Tsirelson's bound for a Bell operator with 4 + 3 observables

Hermitian operators Aᵢ on one system and Bⱼ on another all square to 1. Let E₀ be the least mean of H over all such operators and all states. Does the bound for numbers ±1 still hold?
  (a) H = A₁(2B₁ + 2B₂) + A₂(2B₁ + 2B₂ − B₃) + A₃(B₁ − B₂ + B₃) + A₄(2B₁ − 2B₂ + B₃)
  (b) H = A₁(2B₁ + B₂) + A₂(2B₁ − B₂ − B₃) + A₃(2B₁ + B₂ + B₃) + A₄(B₁ − 2B₂ + 2B₃)
  (c) H = A₁(B₁ + B₂) + A₂(B₁ − B₂ + B₃) + A₃(2B₁ + 2B₂ + B₃) + A₄(B₁ − 2B₂ + B₃)
  (d) H = A₁(B₁ + B₂) + A₂(2B₁ − B₂ + 2B₃) + A₃(B₁ + 2B₂ − 2B₃) + A₄(B₁ − 2B₂ + B₃)

Bounds are rounded outwards (lower ones down, upper ones up). Percentages come from the rounded numbers as printed.

(a) Write H = Σ AᵢCᵢ. With numbers ±1, the best A's give −Σ|Cᵢ|, and B₁ = 1 loses nothing. The signs of the B's give Σ|Cᵢ| = 9 for +++, 11 for ++−, 9 for +−+, 5 for +−−. So classically H ≥ −11.

For operators, with braces for anticommutators,
  C₁² = 8 + 4{B₁, B₂}
  C₂² = 9 + 4{B₁, B₂} − 2{B₁, B₃} − 2{B₂, B₃}
  C₃² = 3 − {B₁, B₂} + {B₁, B₃} − {B₂, B₃}
  C₄² = 9 − 4{B₁, B₂} + 2{B₁, B₃} − 2{B₂, B₃}
Weights are chosen roughly in proportion to 1/√⟨Cᵢ²⟩ at a numerical minimum of ⟨H⟩. The anticommutators cancel or fit into squares: W = C₁² + C₂² + 2C₃² + C₄² = 32 + 2{B₁, B₂} + 2{B₁, B₃} − 6{B₂, B₃} = 45 − [(B₁ − 2B₂ − 2B₃)² + 2(B₂ + B₃)²] ≤ 45. As ⟨AᵢCᵢ⟩² ≤ ⟨Cᵢ²⟩, Cauchy–Schwarz gives ⟨H⟩² ≤ (1 + 1 + 1/2 + 1)·45 = 315/2, and E₀ ≥ −3√70/2 ≥ −12.5500.

In a singlet, spin components along unit vectors a and b have the mean product −a·b, so an Aᵢ along Cᵢ gives minus its length. With Pauli matrices Z and X, take B₁ = Z, B₂ = (5/13)Z + (12/13)X, B₃ = −X. Then
  C₁ = (36/13)Z + (24/13)X, of length 12√13/13
  C₂ = (36/13)Z + (37/13)X, of length √2665/13
  C₃ = (8/13)Z − (25/13)X, of length √689/13
  C₄ = (16/13)Z − (37/13)X, of length 5√65/13
and ⟨H⟩ ≤ −12.4192, which breaks the classical bound.

Hence −12.5500 ≤ E₀ ≤ −12.4192, a gap of 9.2% of the trial state's violation of the classical bound (12.4192 − 11 = 1.4192).

(b) The signs of the B's give Σ|Cᵢ| = 8 for +++, 10 for ++−, 10 for +−+, 6 for +−−. So classically H ≥ −10.

For operators,
  C₁² = 5 + 2{B₁, B₂}
  C₂² = 6 − 2{B₁, B₂} − 2{B₁, B₃} + {B₂, B₃}
  C₃² = 6 + 2{B₁, B₂} + 2{B₁, B₃} + {B₂, B₃}
  C₄² = 9 − 2{B₁, B₂} + 2{B₁, B₃} − 4{B₂, B₃}
Then W = 4C₁² + 5C₂² + 3C₃² + 2C₄² = 86. So ⟨H⟩² ≤ (1/4 + 1/5 + 1/3 + 1/2)·86 = 3311/30, and E₀ ≥ −10.5056.

Take B₁ = Z, B₂ = −(1/2)Z − (√3/2)X, B₃ = Z. Then
  C₁ = (3/2)Z − (√3/2)X, of length √3
  C₂ = (3/2)Z + (√3/2)X, of length √3
  C₃ = (5/2)Z − (√3/2)X, of length √7
  C₄ = 4Z + √3 X, of length √19
and ⟨H⟩ = −2√3 − √7 − √19 ≤ −10.4687, which breaks the classical bound.

Hence −10.5056 ≤ E₀ ≤ −10.4687, a gap of 7.9% of the trial state's violation of the classical bound (10.4687 − 10 = 0.4687).

(c) The signs of the B's give Σ|Cᵢ| = 8 for +++, 8 for ++−, 8 for +−+, 4 for +−−. So classically H ≥ −8.

For operators,
  C₁² = 2 + {B₁, B₂}
  C₂² = 3 − {B₁, B₂} + {B₁, B₃} − {B₂, B₃}
  C₃² = 9 + 4{B₁, B₂} + 2{B₁, B₃} + 2{B₂, B₃}
  C₄² = 6 − 2{B₁, B₂} + {B₁, B₃} − 2{B₂, B₃}
Then W = 5C₁² + 3C₂² + 2C₃² + 3C₄² = 55 + 4{B₁, B₂} + 10{B₁, B₃} − 5{B₂, B₃} = 78 − [(1/2)(−4B₁ + 2B₂ + 5B₃)² + (1/2)B₃²] ≤ 78. So ⟨H⟩² ≤ (1/5 + 1/3 + 1/2 + 1/3)·78 = 533/5, and E₀ ≥ −10.3248.

Take B₁ = Z, B₂ = X, B₃ = (12/13)Z − (5/13)X. Then
  C₁ = Z + X, of length √2
  C₂ = (25/13)Z − (18/13)X, of length √949/13
  C₃ = (38/13)Z + (21/13)X, of length √1885/13
  C₄ = (25/13)Z − (31/13)X, of length √1586/13
and ⟨H⟩ ≤ −10.1870, which breaks the classical bound.

Hence −10.3248 ≤ E₀ ≤ −10.1870, a gap of 6.3% of the trial state's violation of the classical bound (10.187 − 8 = 2.187).

(d) The signs of the B's give Σ|Cᵢ| = 6 for +++, 10 for ++−, 12 for +−+, 4 for +−−. So classically H ≥ −12.

For operators,
  C₁² = 2 + {B₁, B₂}
  C₂² = 9 − 2{B₁, B₂} + 4{B₁, B₃} − 2{B₂, B₃}
  C₃² = 9 + 2{B₁, B₂} − 2{B₁, B₃} − 4{B₂, B₃}
  C₄² = 6 − 2{B₁, B₂} + {B₁, B₃} − 2{B₂, B₃}
Then W = 4C₁² + C₂² + C₃² + C₄² = 32 + 2{B₁, B₂} + 3{B₁, B₃} − 8{B₂, B₃} = 50 − [(B₁ − 2B₂ − 3B₃)² + 2(B₂ + B₃)²] ≤ 50. So ⟨H⟩² ≤ (1/4 + 1 + 1 + 1)·50 = 325/2, and E₀ ≥ −5√26/2 ≥ −12.7476.

Take B₁ = Z, B₂ = −(3/5)Z − (4/5)X, B₃ = (4/5)Z + (3/5)X. Then
  C₁ = (2/5)Z − (4/5)X, of length 2√5/5
  C₂ = (21/5)Z + 2X, of length √541/5
  C₃ = −(9/5)Z − (14/5)X, of length √277/5
  C₄ = 3Z + (11/5)X, of length √346/5
and ⟨H⟩ ≤ −12.5951, which breaks the classical bound.

Hence −12.7476 ≤ E₀ ≤ −12.5951, a gap of 26% of the trial state's violation of the classical bound (12.5951 − 12 = 0.5951).